Casimir bounds for Fe₅ as a sulfide-bridged cubane with a dangling site

Sites 1, 2, 3, 5 are Fe²⁺ (s = 2); site 4 is Fe³⁺ (s = 5/2). H = Σ J Sᵢ·Sⱼ over 7 bonds (model values, cm⁻¹):
J = 250 on 4–5
J = 200 on 1–4, 2–4, 3–4
J = 150 on 1–2, 1–3, 2–3
Bound E₀, the lowest of its 3750 energies, by splitting H into solvable pieces.

Bounds are rounded outwards (lower ones down, upper ones up). Gaps, the slack and its shares come from the printed numbers.

If H is a sum of pieces, E₀ is at least the sum of their lowest eigenvalues. S(A) sums the spins on the sites A, so S(A)² = Σ s(s+1) + 2Σ Sᵢ·Sⱼ. Two such spins of sizes a and b, coupled to c (written a ⊗ b → c), have S(A)·S(B) = [c(c+1) − a(a+1) − b(b+1)]/2. Images are under the 6 symmetries generated by (2 3) and (1 2).

Minimizing each bond, E₀ ≥ −3×150×2×(2 + 1) − 3×200×2×(5/2 + 1) − 250×2×(5/2 + 1) = −8650. That would need S₄·S(1,2,3,5) = −4×7 = −28, below its minimum −22.5.

A star is a site with some of its neighbours. A linear program shares the couplings among stars:
  125 S₄·S(1,2,3,5) ≥ −125×(5/2)×(8 + 1) = −2812.5
  75 S₁·S(2,3,4) ≥ −75×2×(13/2 + 1) = −1125; likewise S₂·S(1,3,4) and S₃·S(1,2,4)
  125 S₄·S₅ ≥ −125×2×(5/2 + 1) = −875
Pairs in several pieces get their full J: 2×75 = 150 on 1–2; 125 + 75 = 200 on 1–4; 2×125 = 250 on 4–5 (and pairs equivalent by symmetry). So E₀ ≥ −2812.5 − 3×1125 − 875 = −7062.5. No weights do better: ⟨Sᵢ·Sⱼ⟩ = −59/12 on 1–2, 1–3, 2–3; −31/6 on 1–4, 2–4, 3–4; −7 on 4–5 obeys all such inequalities at this energy. But it makes S(1,2,3,4)² = 26.75 + 2×(−3×59/12 − 3×31/6) = −33.75, below its minimum 0.75.

Adding triangles and tetrahedra:
  50 S₄·S(1,2,3,5) ≥ −50×(5/2)×(8 + 1) = −1125
  75 S(1,2,3,4)² ≥ 75×(1/2)×(3/2) = 56.25
  200 S₄·S₅ ≥ −200×2×(5/2 + 1) = −1400
Pairs in several pieces get their full J: 150 + 50 = 200 on 1–4; 200 + 50 = 250 on 4–5. Subtract the squares' s(s+1) terms, 75×8.75 + 225×6 = 2006.25. So E₀ ≥ −1125 + 56.25 − 1400 − 2006.25 = −4475. Bicliques such as S(1,2)·S(3,4) gain nothing.

S(A)², S(B)² and S(A)·S(B) commute, so mixed pieces are solvable too, bonded or not:
  200 S₄·S(1,2,3,5) + 45 S(1,2,3,5)² is least at 5/2 ⊗ 5 → 5/2: 200×(−15) + 45×30 = −1650
  −90 S₅·S(1,2,3) + 30 S(1,2,3)² is least at 2 ⊗ 3 → 5: −90×6 + 30×12 = −180
  50 S₄·S₅ ≥ −50×2×(5/2 + 1) = −350
Pairs in several pieces get their full J: 90 + 60 = 150 on 1–2; 90 − 90 = 0 on 1–5; 200 + 50 = 250 on 4–5. Subtract the squares' s(s+1) terms, 270×6 = 1620. So E₀ ≥ −1650 − 180 − 350 − 1620 = −3800.

Any state's mean energy bounds E₀ from above. A collinear state with 2, 4 down frustrates 1–3, 2–4 and gives −1250 − 2×1000 − 2×600 + 600 + 1000 = −2850. In a coupled state Sᵢ acts as gᵢS(A) (projection theorem), with g = 1 at first. Joining A to B adds the energy K times the product S(A)·S(B), where K = Σ J gᵢgⱼ over the bonds between them:
  Align S(3,5) to 4: g = 1/2.
  S₁ with S₂, 2 ⊗ 2 → 1: product (2 − 6 − 6)/2 = −5, K = 150, energy −750; g scales by 1/2 and 1/2.
  S(1,2) with S(3,5), 1 ⊗ 4 → 5: product (30 − 2 − 20)/2 = 4, K = 2×150×(1/2)×(1/2) = 75, energy 300; g scales by (2 + 4)/30 = 1/5 and 4/5.
  S(1,2,3,5) with S₄, 5 ⊗ 5/2 → 5/2: product (8.75 − 30 − 8.75)/2 = −15, K = 2×200×(1/10) + 200×(2/5) + 250×(2/5) = 220, energy −3300.
So E₀ ≤ −750 + 300 − 3300 = −3750, with S = 5/2.

method | certified E₀ | relative gap to −3754.0
7 bonds | ≥ −8650.0 | 130%
+ 23 stars | ≥ −7062.5 | 88%
+ 5 triangles and tetrahedra | ≥ −4475.0 | 19%
+ 3 bicliques | ≥ −4475.0 | 19%
3 pieces as above | ≥ −3800.0 | 1.2%
SDP, ⟨O†O⟩ ≥ 0 for O linear in the spins (4 moments, <0.1 s) | ≥ −4328.1 | 15%
SDP, O quadratic (20 moments, <0.1 s) | ≥ −3758.5 | 0.12%
collinear | ≤ −2850.0 | 24%
coupled | ≤ −3750.0 | 0.11%
diagonalization (blocks ≤ 76, <0.1 s) | −3754.1 to −3754.0 | 0

Uncertified ⟨Sᵢ·Sⱼ⟩, averaged over images, in one of the degenerate ground states (coupled state in brackets): −1.00 (−1.00) on 1–2, −2.94 (−3.00) on 1–4, −6.15 (−6.00) on 4–5. The last split's slack, −3754 + 3800 = 46, divides among its pieces by how far their means in that state (from unrounded correlations) exceed their minima:
piece | mean | minimum | share with images
50 S₄·S₅ | −307.7 | −350 | 92%
200 S₄·S(1,2,3,5) + 45 S(1,2,3,5)² | −1648.0 | −1650 | 4%
−90 S₅·S(1,2,3) + 30 S(1,2,3)² | −178.4 | −180 | 3%
Rounding makes the shares total 99%.

Diagonalization finds S = 5/2 for the ground state. It puts other total spins, led by 3/2, above −3715.9, so at least 38.1 cm⁻¹ higher.